Spin-3/2 Ising model on the ABC-stacked triangular lattice, with J₁, J₂, h and D

The infinite ABC-stacked triangular lattice consists of the integer points (x, y, z) with x − y ≡ z mod 3, with metric R² = x² + xy + y² + 4z². Each site has a doubled spin S = ±1 or ±3, and H = Σ J SᵢSⱼ + Σ D Sᵢ² − Σ h Sᵢ, counting each pair once, with couplings labelled by symmetry class.

class | R² | example | pairs per site
1 | 3 | (0,0,0) to (1,1,0) | 3
2 | 5 | (0,0,0) to (1,0,1) | 3

Bound the ground-state energy per site, E₀, for (J₁, J₂, h, D) = (10, 6, 262, 7), (12, 2, 36, 15), (6, −3, 82, 9) and (20, −4, 276, 27).

With spatial averages M = ⟨S⟩, Q = ⟨S²⟩ and C = ⟨SᵢSⱼ⟩, the energy per site is E = 3J₁C₁ + 3J₂C₂ − hM + DQ. An inequality that holds in every state of a small cluster can be averaged over all the cluster's symmetry images. That makes it a linear constraint on these moments in any configuration, periodic or not. Below, a, b, c, … are the values on a cluster's sites, in order, and brackets give the classes of their pairs. Each step adds a constraint that the last optimum violates, and minimizes E again. The steps were picked from a wider search, with the final certificate known.

For (10, 6, 262, 7), E = −262M + 7Q + 30C₁ + 18C₂. Term by term, E ≥ −1211 at the moments (M, Q, C₁, C₂) = (3, 1, −9, −9).
On the site a (0,0,0), ⟨(a−2)²⟩ = 4 − 4M + Q ≥ 1, as the sum is odd, so L₁ = 3 − 4M + Q ≥ 0. It was −8 at the last optimum; now linear programming gives E ≥ −1155 at (3, 9, −9, −9).
On (0,0,0), (1,1,0) [in class 1], −3a − 3b + ab ≥ −9 in all 4² states, so L₂ = 9 − 6M + C₁ ≥ 0. It was −18; now E ≥ −615 at (3, 9, 9, −9).
On (0,0,0), (1,0,1) [in class 2], −3a − 3b + ab ≥ −9 in all 4² states, so L₃ = 9 − 6M + C₂ ≥ 0. It was −18; now E ≥ −425 at (0, 1, −9, −9).
On the tetrahedron a (2,−1,0), b (0,0,0), c (1,1,0), d (1,0,1) [ab, ac, bc in class 1; ad, bd, cd in 2], ⟨(a+b+c+d−7)²⟩ = 49 − 56M + 4Q + 6C₁ + 6C₂ ≥ 1, so L₄ = 24 − 28M + 2Q + 3C₁ + 3C₂ ≥ 0. It was −28; now E ≥ −663/2 at (9/4, 6, 9/2, 9/2).
On the sites of L₄, ⟨(a+b+c+d−9)²⟩ = 81 − 72M + 4Q + 6C₁ + 6C₂ ≥ 1, so L₅ = 40 − 36M + 2Q + 3C₁ + 3C₂ ≥ 0. It was −2; now E ≥ −331 at (2, 7, 3, 3).
The certificate is E + 331 = (39/2)L₂ + (15/2)L₃ + (13/4)L₄ + (1/4)L₅, in which no term is negative. From above, a search of periodic cells suggests S = −1 at (0,0,0); otherwise S = +3, with periods (2,0,−1), (2,−2,1), (0,2,1) (4-site cell). Per cell SᵢSⱼ sums to 36 over 12 and 36 over 12 pairs, which matches the optimum, so E₀ = −331.
Relative to the ordering energy (a uniformly random configuration’s energy minus this one’s), 35 + 331 = 366, the gap went 240%, 225%, 78%, 26%, 0.14%, 0, and dropping one constraint reopens it to 29% (L₂), 2.7% (L₃), 14% (L₄) or 0.14% (L₅). For general couplings the multipliers are (6J₁ − 3D)/2 on L₂, (6J₂ − 3D)/2 on L₃, (18J₁ + 18J₂ − h)/8 on L₄ and (h + 4D − 18J₁ − 18J₂)/8 on L₅. Varying h alone, the proof holds for 260 ≤ h ≤ 288. Below 260 the structure is beaten by S = −3 at (0,0,0); otherwise S = +3, with periods (2,0,−1), (2,−2,1), (0,2,1) (4-site cell), with moments (3/2, 9, 0, 0).

For (12, 2, 36, 15), E = −36M + 15Q + 36C₁ + 6C₂. With L₁ to L₅, E ≥ −327 at (−1, 1, −9, −9).
On the sites of L₂, (a+b−1)² ≥ 1 gives L₆ = −2M + Q + C₁ ≥ 0. It was −6; now E ≥ −240 at (−1/2, 8, −9, −9).
On (2,−1,0), (0,0,0), (1,1,0) [all pairs in class 1], (a+b+c)² ≥ 1 gives L₇ = −1 + 3Q + 6C₁ ≥ 0. It was −31; now E ≥ −75 at (1/5, 9, −13/3, −39/5).
On (0,0,0), (1,1,0), (1,0,1) [ab in 1; ac, bc in 2], (a+b+c)² ≥ 1 gives L₈ = −1 + 3Q + 2C₁ + 4C₂ ≥ 0. It was −208/15; now E ≥ −473/7 at (4/7, 9, −13/3, −13/3).
On the sites of L₇, (a+b+c−2)² ≥ 1 gives L₉ = 1 − 4M + Q + 2C₁ ≥ 0. It was −20/21; now E ≥ −59 at (1/3, 9, −13/3, −13/3).
On the sites of L₇, ab + ac + bc ≥ −9 in all 4³ states, so L₁₀ = 3 + C₁ ≥ 0. It was −4/3; now E ≥ −43 at (1/3, 19/3, −3, −3).
On the tetrahedron a (2,−1,0), b (0,0,0), c (1,1,0), d (1,0,1), add these lines, whose means follow the arrows:
  −2d − 6(a + b + c) → −20M
  3(a² + b² + c²) → 9Q
  6(ab + ac + bc) → 18C₁
  2(ad + bd + cd) → 6C₂
Over 4⁴ states the least sum is −3, so L₁₁ = 3 − 20M + 9Q + 18C₁ + 6C₂ ≥ 0. It was −56/3; now E ≥ −73/3 at (1/3, 19/3, −3, 1/9).
The certificate is E + 73/3 = (2/3)L₇ + 4L₉ + 6L₁₀ + L₁₁. Take S = −3 where y ≡ 0 mod 3; S = +3 for 2; otherwise S = +1 (3-site cell). Per cell SᵢSⱼ sums to −27 over 9 and 1 over 9 pairs, which matches the optimum, so E₀ = −73/3.
Relative to the ordering energy, 75 + 73/3 = 298/3, the gap went 305%, 217%, 51%, 44%, 35%, 19%, 0, and dropping one constraint reopens it to 11% (L₇), 11% (L₉), 8.1% (L₁₀) or 19% (L₁₁). As C₂ = 1/9 − (2/9)L₇ − (5/6)L₉ + (1/6)L₁₁, any configuration within ε of E₀ has 1/9 − (1/3)ε ≤ C₂ ≤ 1/9 + (1/6)ε.

For (6, −3, 82, 9), E = −82M + 9Q + 18C₁ − 9C₂. With L₁ to L₁₁, E ≥ −500/3 at (5/3, 11/3, 1, 9).
On the sites of L₂, (a+b−3)² ≥ 1 gives L₁₂ = 4 − 6M + Q + C₁ ≥ 0. It was −4/3; now E ≥ −159 at (3/2, 5, 0, 9).
On the sites of L₃, (a−b+1)² ≥ 1 gives L₁₃ = Q − C₂ ≥ 0. It was −4; now E ≥ −136 at (1, 9, −3, 9).
On a (2,−1,0), b (0,0,0), c (1,1,0), d (−1,2,0), e (0,3,0), f (1,0,1), g (0,2,1), add:
  4(f + g) − 10(a + b + d + e) − 16c → −48M
  a² + b² + c² + d² + e² + f² + g² → 7Q
  2(ab + ac + bc + cd + ce + de + fg) → 14C₁
  −2(af + bf + cf + cg + dg + eg) → −12C₂
Over 4⁷ states the least sum is −63, so L₁₄ = 63 − 48M + 7Q + 14C₁ − 12C₂ ≥ 0. It was −72; now E ≥ −96 at (2, 83/15, 3, 179/45).
On the sites of L₇, (a+b+c−6)² ≥ 1 gives L₁₅ = 35 − 36M + 3Q + 6C₁ ≥ 0. It was −12/5; now E ≥ −280/3 at (7/3, 19/3, 5, 49/9).
The certificate is E + 280/3 = (1/4)L₁ + (1/2)L₂ + (3/4)L₁₄ + (7/6)L₁₅. Take S = +1 where y ≡ 0 mod 3; otherwise S = +3 (3-site cell). Per cell SᵢSⱼ sums to 45 over 9 and 49 over 9 pairs, which matches the optimum, so E₀ = −280/3.
Relative to the ordering energy, 45 + 280/3 = 415/3, the gap went 53%, 47%, 31%, 1.9%, 0, and dropping one constraint reopens it to 0.11% (L₂), 31% (L₁₄) or 1.9% (L₁₅). Dropping just L₁ costs nothing. The simpler choice of S = +3 where x + z ≡ 0 mod 2; otherwise S = +1 (2-site cell) has moments (2, 5, 11/3, 13/3), so the certificate's nonzero terms are L₂ = 2/3 and L₁₄ = 4/3, and it lies (1/2)·(2/3) + (3/4)·(4/3) = 4/3 above the lower bound.

For (20, −4, 276, 27), E = −276M + 27Q + 60C₁ − 12C₂. With L₁ to L₁₅, E ≥ −859/3 at (4/3, 19/3, −1, 22/9).
On the sites of L₇, (a+b+c−4)² ≥ 1 gives L₁₆ = 5 − 8M + Q + 2C₁ ≥ 0. It was −4/3; now E ≥ −811/3 at (5/3, 19/3, 1, 31/9).
On a cluster of 4 sites, optimized weights (not listed), checked on all 4⁴ states, give L₁₇ = 75 − 80M + 9Q + 18C₁ − 6C₂ ≥ 0. It was −4; now E ≥ −787/3 at (5/3, 19/3, 1, 25/9).
The certificate is E + 787/3 = 6L₂ + (2/3)L₁₅ + 7L₁₆ + 2L₁₇. Take S = −1 where y ≡ 0 mod 3; otherwise S = +3 (3-site cell). Per cell SᵢSⱼ sums to 9 over 9 and 25 over 9 pairs, which matches the optimum, so E₀ = −787/3.
Relative to the ordering energy, 135 + 787/3 = 1192/3, the gap went 6.0%, 2.0%, 0, and dropping one constraint reopens it to 2.0% (L₂), 0.12% (L₁₅), 2.3% (L₁₆) or 2.0% (L₁₇). For general couplings the multipliers are 3J₁ − 2D on L₂, (4J₂ + h + 4D − 18J₁)/12 on L₁₅, (18J₁ + 14J₂ − h)/4 on L₁₆ and −J₂/2 on L₁₇. Varying h alone, the proof holds for 268 ≤ h ≤ 304.

The searches whose results were kept took 0.8 s.